Moments of a positive wave function for a sextic potential on the line

(a) A particle on the line has H = −d²/dx² + V with V = x⁶/4 + x⁴/2 − 4x² (ħ²/2m = 1). E₀ is its lowest energy among odd states. Enclose E₀ by the method of Handy and Bessis, with no trial state.
(b) As in (a), with V = x⁶/4 + x⁴/2 − 6x².

Bounds are rounded outwards (lower ones down, upper ones up). Gaps and percentages come from the rounded numbers as printed.

(a) Writing ψ = xf(|x|) makes f a radial function in 3 dimensions, with ∇²f = f″ + 2f′/x and weight x². Below, x stands for |x|.

The lowest eigenfunction f is positive, so μₙ = (x²ⁿ e^(−x⁴/8 − x²/4), f) are moments of a positive measure; set μ₀ = 1. Moving H onto the test function gives Eμₙ = (H(x²ⁿ e^(−x⁴/8 − x²/4)), f), which fixes each next moment.

Eμ₀ = 3μ₀/2 − 7μ₁/4 gives μ₁ = (6 − 4E)/7. Now μ₁ ≥ 0, that is E ≤ 1.5.

Eμ₁ = −6μ₀ + 7μ₁/2 + μ₂/4 gives μ₂ = (−16E² + 80E + 84)/7. By Cauchy–Schwarz, μ₀μ₂ − μ₁² ≥ 0, that is −16E² + 76E + 69 ≥ 0. Its real zeros are near −0.77986 and 5.53. It is negative for E ≤ −0.78, so E₀ > −0.78.

Eμ₂ = −20μ₁ + 11μ₂/2 + 9μ₃/4 gives μ₃ = (−64E³ + 672E² − 1744E − 1368)/63. By Cauchy–Schwarz, μ₁μ₃ − μ₂² ≥ 0, that is −64E⁴ + 624E³ − 700E² − 3936E − 2241 ≥ 0. Its real zeros are near −1.37, −0.730921, 5.43 and 6.43. It is negative on [−0.7309, 1.5], so E₀ < −0.7309.

Eμ₃ = −42μ₂ + 15μ₃/2 + 17μ₄/4 gives μ₄ = (−256E⁴ + 4608E³ − 51328E² + 167808E + 168048)/1071. By Cauchy–Schwarz, μ₂μ₄ − μ₃² ≥ 0, that is −256E⁶ + 4800E⁵ − 7472E⁴ − 162240E³ + 291944E² + 1302660E + 743985 ≥ 0. Its real zeros are near −4.78, −1.65, −0.743670, 5.48, 6.47 and 14.0. It is negative on [−0.78, −0.7437], so E₀ > −0.7437.

So −0.7437 ≤ E₀ ≤ −0.7309, a gap of 0.38% of the height above the bottom of the well (3.39). Numerically (uncertified) E₀ ≈ −0.74020. On the same scale the lower bounds −0.7800 and −0.7437 miss it by 1.2% and 0.10%, and the upper bounds 1.5000 and −0.7309 by 66% and 0.27%.

(b) Eμ₀ = 3μ₀/2 − 15μ₁/4 gives μ₁ = (6 − 4E)/15. Now μ₁ ≥ 0, that is E ≤ 1.5.

Eμ₁ = −6μ₀ + 7μ₁/2 − 7μ₂/4 gives μ₂ = (16E² − 80E − 276)/105. By Cauchy–Schwarz, μ₀μ₂ − μ₁² ≥ 0, that is 16E² − 108E − 549 ≥ 0. Its real zeros are near −3.3854 and 10.1. It is negative on [−3.38, 1.5], so E₀ < −3.38.

Eμ₂ = −20μ₁ + 11μ₂/2 + μ₃/4 gives μ₃ = (64E³ − 672E² − 1584E + 9432)/105. By Cauchy–Schwarz, μ₁μ₃ − μ₂² ≥ 0, that is −64E⁴ + 752E³ + 580E² − 11712E + 9999 ≥ 0. Its real zeros are near −4.04392, 0.949, 3.63 and 11.2. It is negative for E ≤ −4.044, so E₀ > −4.044.

Eμ₃ = −42μ₂ + 15μ₃/2 + 9μ₄/4 gives μ₄ = (256E⁴ − 4608E³ + 16512E² + 71808E − 329328)/945. By Cauchy–Schwarz, μ₂μ₄ − μ₃² ≥ 0, that is −256E⁶ + 5312E⁵ − 13104E⁴ − 225984E³ + 593256E² + 2151972E − 5545071 ≥ 0. Its real zeros are near −4.54, −4.024494, 2.55, 3.42, 11.2 and 12.2. It is negative on [−4.0244, −3.38], so E₀ < −4.0244.

So −4.0440 ≤ E₀ ≤ −4.0244, a gap of 0.48% of the height above the bottom of the well (4.09). Numerically (uncertified) E₀ ≈ −4.02790. On the same scale the lower bound misses it by 0.39%, and the upper bounds 1.5000, −3.3800 and −4.0244 by 135%, 16% and 0.086%.